Ground-state bootstrap of a soft mode with two components

On the whole of ℝ², with ħ = 1, H = ½(p_x² + p_y²) + V and
  V = 0.5(x² + y²) + 0.5(x² + y²)² + 0.5(x² + y²)³ − 0.25(x³ − 3xy²) + 0.25x.
Bound the ground energy E₀ on both sides.

Bounds, including derived ones, are rounded outwards (lower ones down, upper ones up). Widths and growth factors come from the printed numbers, and keep two significant digits.

Expanded, V = 0.5x⁶ + 1.5x⁴y² + 1.5x²y⁴ + 0.5y⁶ + 0.5x⁴ + x²y² + 0.5y⁴ − 0.25x³ + 0.75xy² + 0.5x² + 0.5y² + 0.25x. The ground state is invariant under y → −y. The partial derivatives of V are
  V_x = 3x⁵ + 6x³y² + 3xy⁴ + 2x³ + 2xy² − 0.75x² + 0.75y² + x + 0.25
  V_y = 3x⁴y + 6x²y³ + 3y⁵ + 2x²y + 2y³ + 1.5xy + y
Stationarity, ⟨[H, O]⟩ = 0, gives
  O = xp_x: ⟨p_x²⟩ = 3⟨x⁶⟩ + 6⟨x⁴y²⟩ + 3⟨x²y⁴⟩ + 2⟨x⁴⟩ + 2⟨x²y²⟩ − 0.75⟨x³⟩ + 0.75⟨xy²⟩ + ⟨x²⟩ + 0.25⟨x⟩
  O = yp_y: ⟨p_y²⟩ = 3⟨x⁴y²⟩ + 6⟨x²y⁴⟩ + 3⟨y⁶⟩ + 2⟨x²y²⟩ + 2⟨y⁴⟩ + 1.5⟨xy²⟩ + ⟨y²⟩
  O = p_x: 3⟨x⁵⟩ + 6⟨x³y²⟩ + 3⟨xy⁴⟩ + 2⟨x³⟩ + 2⟨xy²⟩ − 0.75⟨x²⟩ + 0.75⟨y²⟩ + ⟨x⟩ + 0.25 = 0
So E₀ = ⟨ε⟩, with ε = 2x⁶ + 6x⁴y² + 6x²y⁴ + 2y⁶ + 1.5x⁴ + 3x²y² + 1.5y⁴ − 0.625x³ + 1.875xy² + x² + y² + 0.375x.

Every state has ⟨O†O⟩ ≥ 0, and the ground state also has ⟨O†[H, O]⟩ ≥ 0, as O cannot lower its energy. For O = ∂_x + W, with a polynomial W, these are ⟨P⟩ ≥ 0 and ⟨N⟩ ≥ 0, where
  P = xV_x + W² − W_x, N = ½V_xx − 2WV_x + 0.5|∇W|², and likewise in the other variables.

From below:
  O = ∂_x + 0.12 + 1.7x − 0.14x² + 0.1y² + 0.61x³ + 0.62xy²: P₁ = 3.3721x⁶ + 6.7564x⁴y² + 3.3844x²y⁴ − 0.1708x⁵ − 0.0516x³y² + 0.124xy⁴ + 4.0936x⁴ + 4.08x²y² + 0.01y⁴ − 1.0796x³ + 1.2388xy² + 2.0264x² − 0.596y² + 0.938x − 1.6856
  O = ∂_y + 1.7y + 0.2xy + 0.61x²y + 0.61y³: P₂ = 3.3721x⁴y² + 6.7442x²y⁴ + 3.3721y⁶ + 0.244x³y² + 0.244xy⁴ + 4.114x²y² + 4.074y⁴ + 2.18xy² − 0.61x² + 2.06y² − 0.2x − 1.7
  ε − 0.504P₁ − 0.504P₂ + 0.001V_x = 0.3004616x⁶ + 0.895236x⁴y² + 0.8951856x²y⁴ + 0.3004616y⁶ + 0.0890832x⁵ − 0.0909696x³y² − 0.182472xy⁴ − 0.5631744x⁴ − 1.129776x²y² − 0.558336y⁴ − 0.0788816x³ + 0.1539248xy² + 0.2853844x² + 0.262894y² + 0.004048x + 1.7065924
This equals 1.703 + Σ vᵀGv, where the positive pivots of G's Gaussian elimination show that it is a sum of squares:
  v = (xy², x³, x², x, 1), G = [0.2911856, 0.281118, 0.0380152, −0.290638, −0.0046376; 0.281118, 0.3004616, 0.0445416, −0.293, −0.00337; 0.0380152, 0.0445416, 0.0228256, −0.0360708, −0.00599; −0.290638, −0.293, −0.0360708, 0.2973644, 0.002024; −0.0046376, −0.00337, −0.00599, 0.002024, 0.0035924], pivots ≈ 0.29, 0.029, 0.016, 2.4×10⁻⁴, 0.0012
  v = (y³, x²y, xy, y), G = [0.3004616, 0.302, −0.091236, −0.279168; 0.302, 0.333, −0.0835, −0.29; −0.091236, −0.0835, 0.0315, 0.0816; −0.279168, −0.29, 0.0816, 0.262894], pivots ≈ 0.30, 0.029, 0.0015, 3.1×10⁻⁴
Hence E₀ ≥ 1.703.

From above:
  O = ∂_x + 3.2x: N₃ = −19.2x⁶ − 38.4x⁴y² − 19.2x²y⁴ − 5.3x⁴ − 3.8x²y² + 1.5y⁴ + 4.8x³ − 4.8xy² − 3.4x² + y² − 2.35x + 5.62
  O = ∂_y + 3.2y: N₄ = −19.2x⁴y² − 38.4x²y⁴ − 19.2y⁶ + 1.5x⁴ − 3.8x²y² − 5.3y⁴ − 9.6xy² + x² − 3.4y² + 0.75x + 5.62
  −ε − 0.17N₃ − 0.17N₄ + 0.03V_x = 1.264x⁶ + 3.792x⁴y² + 3.792x²y⁴ + 1.264y⁶ + 0.09x⁵ + 0.18x³y² + 0.09xy⁴ − 0.854x⁴ − 1.708x²y² − 0.854y⁴ − 0.131x³ + 0.633xy² − 0.6145x² − 0.5695y² − 0.073x − 1.9033
This equals −2.46 + Σ vᵀGv:
  v = (xy², x³, y², x², x, 1), G = [3.792, 1.896, 0.045, 0.063, −1.59, 0.332; 1.896, 1.264, 0.027, 0.045, −0.996, 0.102; 0.045, 0.027, 0.712, 0.736, −0.0155, −0.53325; 0.063, 0.045, 0.736, 1.138, −0.1675, −0.732; −1.59, −0.996, −0.0155, −0.1675, 0.8495, −0.0365; 0.332, 0.102, −0.53325, −0.732, −0.0365, 0.5567], pivots ≈ 3.8, 0.32, 0.71, 0.38, 0.0037, 0.024
  v = (y³, y), G = [1.264, −0.783; −0.783, 0.497], pivots ≈ 1.3, 0.012
Hence E₀ ≤ 2.46.

Give weight 1 to x and y and weight 3 to each momentum. Both conditions, for all O up to a total weight, and stationarity, for products of two such O, form a semidefinite program in the moments. Its least and greatest ⟨H⟩ bound E₀, and its duals are checked exactly. The width between the bounds is relative to the zero-point energy, E₀ − min V ≈ 1.78.

constraints | free moments | lower | upper | width | seconds
⟨V⟩ with position moments only | 15 | −0.0272 | none | — | 0.02
weight 3, without ⟨O†[H, O]⟩ ≥ 0 | 14 | 1.710 | none | — | 0.03
weight 3 (12 operators) | 19 | 1.710 | 2.07 | 0.20 | 0.06
weight 4 (21 operators) | 34 | 1.735 | 1.7547 | 0.011 | 0.1
weight 5 (33 operators) | 52 | 1.74870 | 1.74967 | 5.4×10⁻⁴ | 0.3
weight 6 (51 operators) | 70 | 1.749273 | 1.7492958 | 1.3×10⁻⁵ | 1
weight 7 (75 operators) | 97 | 1.74928609 | 1.74928611 | 1.1×10⁻⁸ | 3

Trial states give E₀ ≤ 1.760 (Hartree product) and E₀ ≤ 1.74928610 (44 oscillator states a variable). The bootstrap's upper bound passes the first at weight 4.

With constraints left out at weight 5, each bound's distance from the opposite end of the best interval, [1.74928609, 1.74928610], grows by the factor in brackets:

restriction | lower | upper
momenta appear in no product | 1.7456 (×6.3) | 2.02 (×710)
no O above weight 3 mixes variables | 1.738 (×19) | 1.831 (×210)
⟨O†O⟩ only without momenta | 1.22 (×900) | 1.797 (×120)
⟨O†[H, O]⟩ ≥ 0 only to weight 4, stationarity kept | 1.74858 (×1.2) | 1.7539 (×12)
no O of weight 5 acts on x | 1.7411 (×14) | 1.7541 (×13)

The same constraints bound other means. The further columns are uncertified.

mean of | certified at weight 5 | a loose optimum at weight 3, without ⟨O†[H, O]⟩ ≥ 0 | Hartree product state
x | [−0.04905, −0.04840] | −0.049 | −0.051
x² | [0.22130, 0.22180] | 0.22 | 0.22
y² | [0.22128, 0.22180] | 0.22 | 0.22
x²y² | [0.04477, 0.04495] | 0.050 | 0.048
x⁴ | [0.13339, 0.13385] | 0.15 | 0.13
p_x² | [1.1715, 1.1726] | 1.14 | 1.18

The covariance of x² and y² is in [−0.00443, −0.00401], so they are anticorrelated. O = y − 0.04xy − 0.1x²y − 0.1y³ has zero mean, ⟨O[H, O]⟩ ≤ 0.4224 and ⟨O²⟩ ≥ 0.1885, so E₁ − E₀ ≤ 2.241 (diagonalization gives 2.238). The harmonic approximation min V + ½Σω, with min V ≈ −0.027 and ω ≈ 0.89, 1.25, gives 1.043, which is provably too low.